The anatomy of a DQG certificate for H₃SiCl with Si–Cl at 3 Å, (12e, 10o)

The model geometry is C3v, with these bond lengths in Å: Si–Cl 2.07; each Si–H 1.49. Angle: H1–Si–H2 110°. From there Si–Cl is set to 3 Å, the pieces moving rigidly. H is the Coulomb Hamiltonian of 12 electrons in the 10 natural orbitals of a ¹A′ CASSCF/cc-pVDZ solution, with 11 inner orbitals (9 a′, 2 a″) kept full. This finite model is defined by its integrals in double precision, and its lower bounds say nothing about the continuum.

Orbitals (Cs labels; main atomic weights):
1 (a′), 2 (a″): Cl 3p
3 (a′): σ(Si–H); Si 3s 51%, H 1s 45%
4 (a′): σ(Si–H1); Si 3p 41%, H1 1s 38%
5 (a″): σ(Si–H2, Si–H3); H2/H3 1s 57%, Si 3p 41%
6 (a′): σ(Si–Cl); Cl 3p 71%, Si 3p 23%
7 (a′): σ*(Si–Cl); Si 3p 46%, Cl 3p 28%
8 (a′): σ*(Si–H); H 1s 46%, Si 3s 28%
9 (a′): σ*(Si–H1); Si 3p 53%, H1 1s 28%
10 (a″): σ*(Si–H2, Si–H3); Si 3p 53%, H2/H3 1s 42%

The determinant Φ with occupations |2222220000⟩ lies at −750.1201 hartree. E is H's lowest singlet eigenvalue, in millihartree (mEh) from there, and −E will be called the correlation energy. Which spin and symmetry blocks of the D, Q and G conditions carry the lower bound, and which squares hold its slack?

Energy bounds are rounded outwards (lower ones down, upper ones up). The gaps and percentages that follow come from the printed numbers, except the channels' shares in Φ and Ψ, which are rounded to add up to 100%.

⟨H⟩ is linear in the one- and two-electron density matrices (the moments), so its minimum under conditions that every state obeys is a lower bound, here certified in interval arithmetic. The minimizing moments are called the optimum. With annihilators a, occupations n = a†a and their total N, ⟨B†B⟩ ≥ 0 for any linear combination B of monomials aa (D), a†a† (Q) or a†a (G). The moments are spin-invariant, and obey the sum rules ⟨X(N − 12)⟩ = ⟨XS_z⟩ = 0 for X = 1 or a†a. So the 12 electrons form 21 singlet and 45 triplet pairs, and the 8 holes 10 and 18. The singlet operators are P(p,q) = (a_p↑a_q↓ + a_q↑a_p↓)/√2, P(p,p) = a_p↑a_p↓ and C(p,q) = (a†_p↑a_q↑ + a†_p↓a_q↓)/√2, and the triplets are represented by R(p,q) = a_p↑a_q↑ and M(p,q) = a†_p↑a_q↓. Each condition thus splits into a singlet and a triplet channel, which are matrices with a row for each operator.

Full CI (7,028 ¹A′ functions) gives a state Ψ with the leading weights |2222220000⟩ 0.913, |2222202000⟩ 0.051, |2211220110⟩ 0.0031, |2212120101⟩ 0.0031, |2220220020⟩ 0.0029, |2222020002⟩ 0.0029 and occupations 1.999, 1.999, 1.984, 1.974, 1.974, 1.891, 0.115, 0.024, 0.019, 0.019. Ψ proves E ≤ −75.85 and is numerically exact, so a lower bound's gap to that is its own slack. DQG gives E ≥ −86.45 in 1.3 s, a gap of 10.60 mEh, or 14% of the correlation energy.

The multipliers found write H − L = Σ w B†B, with L the bound and w ≥ 0 in mEh, up to the sum rules and the spin average. So in Φ the squares add up to −L = 86.45 mEh. These are the largest, with the leading terms of each normalized B (all such details are uncertified).
block | terms of B that annihilate Φ | its other terms | w | ⟨B†B⟩ in Φ | product
G singlet A′ | 0.53 C(4,9) − 0.53 C(5,10) + 0.43 C(3,8) + … | −0.12 C(3,3) − 0.12 C(7,6) + 0.10 C(1,1) + 0.10 C(2,2) + 0.07 C(8,3) + … | 534 | 0.030 | 16.0
G triplet A′ | 0.56 M(4,9) − 0.56 M(5,10) + 0.55 M(3,8) + … | −0.07 M(9,4) + 0.07 M(10,5) − 0.06 M(8,3) − 0.03 M(8,6) + 0.02 M(7,6) + … | 547 | 0.016 | 8.75
Q singlet A′ | 0.82 P†(6,6) − 0.47 P†(6,7) − 0.18 P†(1,1) + … | 0.19 P†(7,7) − 0.03 P†(7,8) + … | 229 | 0.035 | 8.02
G singlet A′ | 0.39 C(6,7) + 0.31 C(8,8) + 0.25 C(7,8) + … | 0.28 C(4,4) + 0.28 C(5,5) − 0.27 C(1,1) − 0.27 C(2,2) − 0.24 C(6,6) + … | 753 | 0.0085 | 6.40
That is 45% of the sum.

In Ψ they add up to the gap, and the bound would be exact if every B annihilated Ψ. These are the largest there.
block | terms of B that annihilate Φ | its other terms | w | ⟨B†B⟩ in Ψ | product
Q singlet A′ | 0.81 P†(3,3) + 0.35 P†(4,4) + 0.35 P†(5,5) + … | 0.07 P†(8,8) + 0.07 P†(9,9) + 0.07 P†(10,10) + 0.07 P†(7,7) + … | 313 | 0.0027 | 0.845
D singlet A′ | 0.62 P(9,9) + 0.62 P(10,10) + 0.26 P(7,7) + … | 0.08 P(3,3) + 0.07 P(6,6) + 0.06 P(4,4) + 0.06 P(5,5) − 0.03 P(3,6) | 219 | 0.0027 | 0.591
G triplet A′ | 0.63 M(3,3) − 0.41 M(9,9) − 0.41 M(10,10) + … | none above 0.01 | 367 | 0.0015 | 0.551
G triplet A′ | 0.56 M(4,9) − 0.56 M(5,10) + 0.55 M(3,8) + … | −0.07 M(9,4) + 0.07 M(10,5) − 0.06 M(8,3) − 0.03 M(8,6) + 0.02 M(7,6) + … | 547 | 0.0010 | 0.547
That is 24% of the sum.

Each channel's share of those two sums, over all its squares before rounding, and the bound without it:
channel | rows | in Φ | in Ψ | E ≥ without it | factor on the gap
D singlet | 55 | 11% | 12% | −89.18 | ×1.26
D triplet | 45 | < 1% | 5% | −86.68 | ×1.02
Q singlet | 55 | 24% | 17% | −93.00 | ×1.62
Q triplet | 45 | < 1% | 2% | −87.46 | ×1.10
G singlet | 100 | 42% | 38% | −144.1 | ×6.44
G triplet | 100 | 23% | 26% | −92.88 | ×1.61

Without the G singlet, the optimum violates G, for example on orbitals 5 [σ(Si–H2, Si–H3)], 6 [σ(Si–Cl)], 7 [σ*(Si–Cl)] and 10 [σ*(Si–H2, Si–H3)]. Take B₁ = a†₇↑a₆↑, B₂ = a†₆↓a₇↓ and B₃ = a†₅↑a₁₀↑.
rounded mean of | Ψ | optimum
B₁†B₁ = n₆↑(1−n₇↑) = n₆↑ − n₆↑n₇↑ | 0.941 | 0.919
B₂†B₂ = (1−n₆↓)n₇↓ = n₇↓ − n₆↓n₇↓ | 0.053 | 0.062
B₃†B₃ = (1−n₅↑)n₁₀↑ = n₁₀↑ − n₅↑n₁₀↑ | 0.006 | 0.022
B₁†B₂ = a†₆↑a₇↑a†₆↓a₇↓ = a†₆↑a†₆↓a₇↓a₇↑ | −0.221 | −0.228
B₁†B₃ = a†₆↑a₇↑a†₅↑a₁₀↑ = −a†₅↑a†₆↑a₁₀↑a₇↑ | −0.005 | −0.139
B₂†B₃ = a†₇↓a₆↓a†₅↑a₁₀↑ = −a†₅↑a†₇↓a₁₀↑a₆↓ | 0.002 | −0.005
For B = B₁ + 2B₂ + 2B₃, the last column gives ⟨B†B⟩ = 0.919 + 4×0.062 + 4×0.022 − 4×0.228 − 4×0.139 − 8×0.005 = −0.253, against 0.289 in Ψ.

Without the Q singlet, the optimum violates Q, for example on orbitals 6 [σ(Si–Cl)] and 7 [σ*(Si–Cl)]. Take B₁ = a†₇↑a†₇↓ and B₂ = a†₆↑a†₆↓.
rounded mean of | Ψ | optimum
B₁†B₁ = (1−n₇↑)(1−n₇↓) = 1 − n₇↑ − n₇↓ + n₇↑n₇↓ | 0.938 | 0.910
B₂†B₂ = (1−n₆↑)(1−n₆↓) = 1 − n₆↑ − n₆↓ + n₆↑n₆↓ | 0.053 | 0.039
B₁†B₂ = a₇↓a₇↑a†₆↑a†₆↓ = a†₆↑a†₆↓a₇↓a₇↑ | −0.221 | −0.228
In the last column the cross term's size exceeds the Cauchy–Schwarz limit √(0.910×0.039) = 0.188. For B = B₁ + 3B₂, ⟨B†B⟩ = 0.910 + 9×0.039 − 6×0.228 = −0.107, against 0.089 in Ψ.

Without the G triplet, the optimum violates G, for example on orbital 3 [σ(Si–H)]. For B = a†₃↑a₃↓, B†B = (1−n₃↑)n₃↓ = n₃↓ − n₃↑n₃↓ has the mean 0.0053 in Ψ, but −0.0017 in that optimum.

Without the D singlet, the optimum violates D, for example on orbitals 6 [σ(Si–Cl)], 7 [σ*(Si–Cl)] and 10 [σ*(Si–H2, Si–H3)]. Take B₁ = a₆↓a₆↑, B₂ = a₇↓a₇↑ and B₃ = a₁₀↓a₁₀↑.
rounded mean of | Ψ | optimum
B₁†B₁ = n₆↑n₆↓ | 0.945 | 0.940
B₂†B₂ = n₇↑n₇↓ | 0.053 | 0.054
B₃†B₃ = n₁₀↑n₁₀↓ | 0.004 | 0.006
B₁†B₂ = a†₆↑a†₆↓a₇↓a₇↑ | −0.221 | −0.226
B₁†B₃ = a†₆↑a†₆↓a₁₀↓a₁₀↑ | −0.002 | −0.013
B₂†B₃ = a†₇↑a†₇↓a₁₀↓a₁₀↑ | 0.002 | −0.006
For B = B₁ + 4B₂ + 3B₃, the last column gives ⟨B†B⟩ = 0.940 + 16×0.054 + 9×0.006 − 8×0.226 − 6×0.013 − 24×0.006 = −0.172, against 0.097 in Ψ.

Without the Q triplet, the optimum violates Q, for example on orbitals 1 [Cl 3p] and 6 [σ(Si–Cl)]. For B = a†₁↑a†₆↑, B†B = (1−n₁↑)(1−n₆↑) = 1 − n₁↑ − n₆↑ + n₁↑n₆↑ has the mean 0.0001 in Ψ, but −0.0015 in that optimum.

Dropping a single symmetry block of G gives these lower bounds, and factors on the gap.
symmetry | rows | singlet | triplet
A′ | 58 | −143.0 (×6.33) | −92.47 (×1.57)
A″ | 42 | −90.61 (×1.39) | −87.96 (×1.14)